Temple and Lehmann bounds for a potential that changes its power in the s wave

In the continuum in three dimensions, H = −∇² + V(r) (ħ = 1, mass ½), with V(r) = 30r arctan(r). Bound the lowest level E with ℓ = 0, using N-term polynomials in r times r e^(−3r) or in r² times r e^(−2.5r²) as reduced radial functions. Errors are relative to the kinetic energy.

Bounds are rounded outwards (lower ones down, upper ones up), and Temple's parameter ρ is rounded down. Errors and the gap come from the printed numbers.

Temple's bound, E ≥ ⟨H⟩ − σ²/(ρ − ⟨H⟩) with σ² = ⟨H²⟩ − ⟨H⟩², follows from (H − E)(H − ρ) ≥ 0. It needs a ρ above ⟨H⟩ and no higher than the rest of this sector's spectrum. Interval arithmetic shows V ≥ 99.377 − 0.00278091/sinh²(0.53r) − 99.211071 sech²(0.53r). That Pöschl–Teller potential, a constant plus α²s(s − 1)/sinh²(αr) − α²b(b + 1) sech²(αr) with α = 0.53, s = 0.99 and b = 18.3, adds −α²(b − s − 2n)² to that constant for n nodes. It therefore has its second level at 99.377 − (0.53·15.31)² ≈ 33.54, so take ρ = 33.5. For reference, node counting gives 15.38708128 < E < 15.38708130, with a kinetic energy near 7.25. The tables give the N-term Ritz upper bound, that state's variance and Temple bound, and Lehmann's lower bound. Brackets give errors from the middle of the node count's interval.

For u = r e^(−3r), Hu/u = 6/r − 9 + 30r arctan(r). ⟨1/r⟩ = 3 and ⟨r arctan(r)⟩ ≈ 0.278080, so ⟨H⟩ ≈ 17.3424. The square is 36/r² − 108/r + 81 + 900r² arctan²(r) + 360 arctan(r) − 540r arctan(r), so ⟨H²⟩ ≈ 648.00 − 324.00 + 81.00 + 142.70 + 158.02 − 150.16 ≈ 555.6 and σ² ≈ 254.8. Temple subtracts 254.8/16.16 ≈ 15.77.
With u normalized and ru added, the matrices of 1, H and H² are S ≈ [[1, 0.5], [0.5, 0.333333]], H ≈ [[17.3424, 8.08661], [8.08661, 7.23044]] and G ≈ [[555.556, 87.0104], [87.0104, 217.929]]. From the unrounded entries, Ritz's equation is λ² − 59.0957λ + 720.001 ≈ 0. Lehmann's bound, the best Temple bound in the span, is the root below ρ of det(G − ρH − λ(H − ρS)), here λ² − 235.168λ + 2898.30 ≈ 0.
N | Ritz | its σ² | its Temple bound | Lehmann
1 | 17.35 (27%) | 255 | 1.5 (192%) | 1.5 (192%)
2 | 17.18 (25%) | 170.5 | 6.73 (119%) | 13.04 (32%)
3 | 15.72 (4.6%) | 17.5 | 14.73 (9.1%) | 15.03 (4.9%)
4 | 15.478 (1.3%) | 32.3 | 13.68 (24%) | 15.05 (4.6%)
6 | 15.415 (0.39%) | 3.95 | 15.19 (2.7%) | 15.355 (0.44%)
8 | 15.3901 (0.042%) | 2.31 | 15.26 (1.8%) | 15.369 (0.25%)
At N = 8 (1.3 s), the Ritz state's innermost 1% of probability carries 86% of σ², and its outermost 1% carries 2%.

For u = r e^(−2.5r²), Hu/u = 15 − 25r² + 30r arctan(r). ⟨r²⟩ = 0.3 and ⟨r arctan(r)⟩ ≈ 0.2633719, so ⟨H⟩ ≈ 15.401157. The square is 225 − 750r² + 625r⁴ + 900r² arctan²(r) + 900r arctan(r) − 1500r³ arctan(r), so ⟨H²⟩ ≈ 225.00000 − 225.00000 + 93.75000 + 95.96949 + 237.03470 − 189.20085 ≈ 237.5533 and σ² ≈ 0.3577. Temple subtracts 0.3577/18.10 ≈ 0.01976.
Adding r²u gives S ≈ [[1, 0.3], [0.3, 0.15]], H ≈ [[15.4012, 4.53402], [4.53402, 3.37186]] and G ≈ [[237.553, 67.2121], [67.2121, 88.4303]]. From the unrounded entries, Ritz's equation is λ² − 49.360319λ + 522.88616 ≈ 0. Lehmann's is λ² − 59.357727λ + 676.47174 ≈ 0.
N | Ritz | its σ² | its Temple bound | Lehmann
1 | 15.40116 (0.19%) | 0.3577 | 15.3813 (0.080%) | 15.3813 (0.080%)
2 | 15.3945 (0.10%) | 0.267 | 15.3797 (0.10%) | 15.3832 (0.054%)
3 | 15.3871031 (0.00030%) | 0.00160 | 15.387014 (0.00093%) | 15.387016 (0.00090%)
4 | 15.3871013 (0.00028%) | 0.00142 | 15.387022 (0.00082%) | 15.387025 (0.00078%)
6 | 15.38708145 (2.2×10⁻⁶%) | 0.0000165 | 15.38708053 (0.000010%) | 15.38708055 (0.000010%)
At N = 6 (1.4 s), the Ritz state's innermost 1% of probability carries 5% of σ², and its outermost 1% carries 42%.

With ρ = 33.5, the tables give at best 15.38708055 ≤ E ≤ 15.38708145, a gap of 0.000012%.